A particle in a polyiamond of 42 triangles

·· ·· ·· ▲A ·· ▲B ·· ·· ·· ·· ··
·· ▼C ▲D ▼E ▲F ▼G ▲H ·· ·· ·· ··
▼I ▲J ▼K ▲L ▼M ▲N ▼O ▲P ·· ·· ··
▲Q ▼R ▲S ▼T ▲U ▼V ▲W ▼X ▲Y ▼Z ▲a
▼b ▲c ▼d ▲e ▼f ▲g ▼h ▲i ▼j ▲k ··
·· ·· ▲l ▼m ▲n ▼o ·· ▼p ·· ·· ··

These equilateral triangles of side 1 are joined along their common edges. Bound the lowest eigenvalue λ₁ of the continuum −∇² with hard walls. Is the uncorrected Crouzeix–Raviart level a lower bound?

Bounds are rounded outwards (lower ones down, upper ones up), and the tabulated levels μ are rounded down. Gaps and percentages come from the printed numbers.

The area is 21√3/2, so Faber–Krahn gives λ₁ ≥ 0.9990. Along the three lattice directions, chord lengths ℓ are at most (6, 5, 5) in T, U and V; (5, 5, 5) in f; (6, 5, 4) in S, W and X. Each chord costs at least π²/ℓ², |∇ψ|² is 2/3 of the three squared derivatives' sum, and no triangle, listed or not, has a smaller Σ1/ℓ² than the first, so λ₁ ≥ (2π²/3)(1/36 + 1/25 + 1/25) ≥ 0.7091.

Crouzeix–Raviart functions are linear on each triangle and match only at edge midpoints. Their lowest level μ obeys μu = 16u − 4s, where s sums u over the other edges of an edge's two triangles. By Collatz–Wielandt, the largest s/u for any positive u on the 51 inner edges bounds μ from below:

edge | u | s | s/u ≤
AE | 24 | 41 + 48 = 89 | 3.709
BG | 19 | 44 + 27 = 71 | 3.737
CD | 26 | 41 + 54 = 95 | 3.654
DE | 41 | 24 + 26 + 54 + 48 = 152 | 3.708
DK | 54 | 26 + 41 + 56 + 78 = 201 | 3.723
EF | 48 | 24 + 41 + 44 + 70 = 179 | 3.730
FG | 44 | 19 + 48 + 70 + 27 = 164 | 3.728
FM | 70 | 48 + 44 + 87 + 83 = 262 | 3.743
GH | 27 | 19 + 44 + 35 = 98 | 3.630
HO | 35 | 27 + 65 + 37 = 129 | 3.686
IJ | 28 | 56 + 48 = 104 | 3.715
JK | 56 | 54 + 28 + 48 + 78 = 208 | 3.715
JR | 48 | 28 + 56 + 33 + 62 = 179 | 3.730
KL | 78 | 54 + 56 + 87 + 93 = 290 | 3.718
LM | 87 | 70 + 78 + 93 + 83 = 324 | 3.725
LT | 93 | 78 + 87 + 85 + 97 = 347 | 3.732
MN | 83 | 70 + 87 + 65 + 88 = 310 | 3.735
NO | 65 | 35 + 83 + 88 + 37 = 243 | 3.739
NV | 88 | 83 + 65 + 96 + 85 = 329 | 3.739
OP | 37 | 35 + 65 + 38 = 138 | 3.730
PX | 38 | 37 + 63 + 41 = 141 | 3.711
QR | 33 | 48 + 13 + 62 = 123 | 3.728
Qb | 13 | 33 + 14 = 47 | 3.616
RS | 62 | 48 + 33 + 85 + 65 = 231 | 3.726
ST | 85 | 93 + 62 + 65 + 97 = 317 | 3.730
Sd | 65 | 62 + 85 + 37 + 58 = 242 | 3.724
TU | 97 | 93 + 85 + 96 + 89 = 363 | 3.743
UV | 96 | 88 + 97 + 89 + 85 = 359 | 3.740
Uf | 89 | 97 + 96 + 70 + 70 = 333 | 3.742
VW | 85 | 88 + 96 + 63 + 70 = 317 | 3.730
WX | 63 | 38 + 85 + 70 + 41 = 234 | 3.715
Wh | 70 | 85 + 63 + 62 + 50 = 260 | 3.715
XY | 41 | 38 + 63 + 21 + 30 = 152 | 3.708
YZ | 21 | 41 + 30 + 6 = 77 | 3.667
Yj | 30 | 41 + 21 + 32 + 17 = 111 | 3.700
Za | 6 | 21 | 3.500
bc | 14 | 13 + 37 = 50 | 3.572
cd | 37 | 65 + 14 + 58 = 137 | 3.703
de | 58 | 65 + 37 + 70 + 45 = 217 | 3.742
ef | 70 | 89 + 58 + 45 + 70 = 262 | 3.743
em | 45 | 58 + 70 + 18 + 22 = 168 | 3.734
fg | 70 | 89 + 70 + 62 + 40 = 261 | 3.729
gh | 62 | 70 + 70 + 40 + 50 = 230 | 3.710
go | 40 | 70 + 62 + 17 = 149 | 3.725
hi | 50 | 70 + 62 + 32 + 22 = 186 | 3.720
ij | 32 | 30 + 50 + 22 + 17 = 119 | 3.719
ip | 22 | 50 + 32 = 82 | 3.728
jk | 17 | 30 + 32 = 62 | 3.648
lm | 18 | 45 + 22 = 67 | 3.723
mn | 22 | 45 + 18 + 17 = 80 | 3.637
no | 17 | 40 + 22 = 62 | 3.648

So μ ≥ 16 − 4×131/35 = 36/35, from FM and ef. Liu's bound 1/λ₁ ≤ 1/μ + (0.1893h)² allows for what such functions miss on triangles of side h. With h = 1 it gives λ₁ ≥ 0.9920. From above, take a continuous piecewise linear ψ with these values on the lattice with h = 1/2, where dots lie on the wall:

                 ·       ·
               ·   ·   ·   ·
     ·   ·   ·   2   ·   2   ·
       ·   2   6   7   7   5   ·
 ·   ·   ·   8  12  13  11   7   ·
   ·   3   8  14  17  17  13   7   ·
     ·   8  14  18  20  18  13   7   ·   ·   ·
   ·   5  12  17  20  20  17  12   6   2   0   ·
 ·   3   7  12  16  18  16  13   8   4   ·   ·   ·
   ·   3   6  10  13  13  10   7   4   1   ·
     ·   ·   ·   7   8   6   ·   2   ·   ·   ·
           ·   2   4   3   ·   ·   ·
         ·   ·   ·   ·   ·       ·

With Σψ² = 7158 and Σψψ′ = 19696 over neighbouring pairs, λ₁ ≤ 32(21474 − 19696)/(21474 + 19696) ≤ 1.382. On finer meshes, the same two methods give:

h | edges | μ | lower | upper | gap/upper | time
1/2 | 228 | 1.202 | 1.189 | 1.372 | 13% | 10 ms
1/4 | 960 | 1.2463 | 1.2428 | 1.3117 | 5.3% | 20 ms
1/8 | 3936 | 1.2641 | 1.2632 | 1.2904 | 2.1% | 50 ms
1/16 | 15936 | 1.27139 | 1.2711 | 1.2822 | 0.87% | 0.7 s (also bounding λ₂ to λ₅)

Given λ₂ ≥ 2.99 from the last mesh, Lehmann–Goerisch with 3953 quartic functions narrows this to 1.276634 ≤ λ₁ ≤ 1.276679.

At h = 1, μ ≈ 1.091. With λ₁ ≈ 1.2767, and from h = 1 to 1/16, μ/λ₁ − 1 is −15%, −5.9%, −2.4%, −0.99% and −0.42%. So μ isn't seen to exceed λ₁ on these meshes, though only Liu's term guarantees a bound. That term accounts for 15% of the slack at h = 1/2 and 5.2% at 1/16.